Ground state of 32 particles with the Coulomb repulsion 1/r in a 3D harmonic trap

32 identical classical particles move in 3 dimensions, each with the energy U = ρ²/2 at distance ρ from the centre. Each of the 496 pairs adds v = 1/r, with r the straight-line distance. Enclose the lowest energy E₀ over all configurations.

Bounds are rounded outwards (lower ones down, upper ones up). Gaps come from the printed bounds, and shares of the gap are rounded so that they add up.

The tangent in r² at r = 3.18 gives v ≥ 0.47169 − 0.015549r² (rounded outwards). As Σ_pairs r² ≤ 32 Σρ², each particle is left with U − 0.497568ρ² ≥ 0, and E₀ ≥ 233.9.

The best of 600 numerical descents (point group T), with its particles grouped by ρ, and with distances and energies from the unrounded positions:
particles | ρ | nearest r | ΣU | Σv within
4 | 1 | 1.632 | 1.999 | 3.675
28 | 2.4 to 2.51 | 1.57 to 1.67 | 85.361 | 125.769
Pairs between rows add 45.275. The total, verified and rounded up, gives E₀ ≤ 262.079.

Let K(x, x′) = Σ_m K_m(ρ, ρ′) P_m(cos γ), with Legendre polynomials of the angle γ at the centre. If each K_m is a positive semidefinite form in a few functions of ρ, then Σ_ij K, with i = j included, is a sum of squares. Subtracting it and sharing the one-body terms among the pairs gives E₀ ≥ 496 min [v − 2K(x, x′) + W(x) + W(x′)] with W = [U − K(x, x)]/31. With functions adapted to the trial configuration above, a semidefinite program picks K at sampled positions, and the minimum is then bounded rigorously on small cells, and far out by the growth of U. Its dual, the relaxed optimum, is a pair distribution that no configuration need have. The table gives its (uncertified) particle count and mean ρ in zones cut midway between the rows above. Gaps are relative to 32a|v′(a)| = 20.0, with a = 1.60 the median nearest distance.
functions for m = 0, 1, … | relaxed optimum | lower bound | gap | seconds
3 1 1 1 | 2.1 at 1.13, 29.9 at 2.18 | 250.4 | 58% | 5.3
4 3 2 2 1 1 | 1.82 at 0.43, 30.18 at 2.37 | 260.35 | 8.6% | 5.4
5 3 3 2 2 2 1 1 | 3.97 at 1.03, 28.03 at 2.46 | 261.661 | 2.1% | 7.0
6 4 4 3 3 2 2 2 1 1 1 | 4.06 at 1.02, 27.94 at 2.47 | 261.960 | 0.60% | 8.9
7 5 5 4 4 3 3 3 2 2 2 1 1 | 4.07 at 1.01, 27.93 at 2.47 | 261.978 | 0.51% | 8.1

A harmonic costs nothing on a thin shell where its own sum vanishes. On the trial's largest row, the unrounded angles give Σ_ij P_m(cos γ) = 0, 0, 0.2, 0.22, 0, 0.24, 0.13, 0.07, 124.58, 84.64, 12.68, 6.76 for m = 1 to 12. Of the best kernel's gap of 0.101 (with shares from unrounded values), 10% is the trial's Σ_ij K, led by m = 6 (5%) and m = 4 (3%). Passing from sampled positions to whole cells loses 17%, and the rest is pairs above the minimum.

The number n of particles with ρ < 1.6875 is 4 in the trial and 4.07 in the best kernel's relaxed optimum. Once n is fixed, pairs with two, one or no particles there can have separate minima. For n = 4 a new kernel gives 6 × 0.527095 + 112 × 0.527904 + 378 × 0.528295 ≥ 261.983. One more kernel is made for n = 0 to 3 together and one for n = 5 to 32 together (20 s in all), and each n takes the best bound from any kernel, the earlier ones included:
n | E, at least
0 to 1 | 262.189
2 | 262.133
3 | 262.051
4 | 261.983
5 | 262.008
6 | 262.063
7 to 32 | 262.120
Bounds above 262.079 rule out all but n = 3 to 6 for a ground state. In all, 261.983 ≤ E₀ ≤ 262.079, a gap of 0.48% against the tangent's 141%.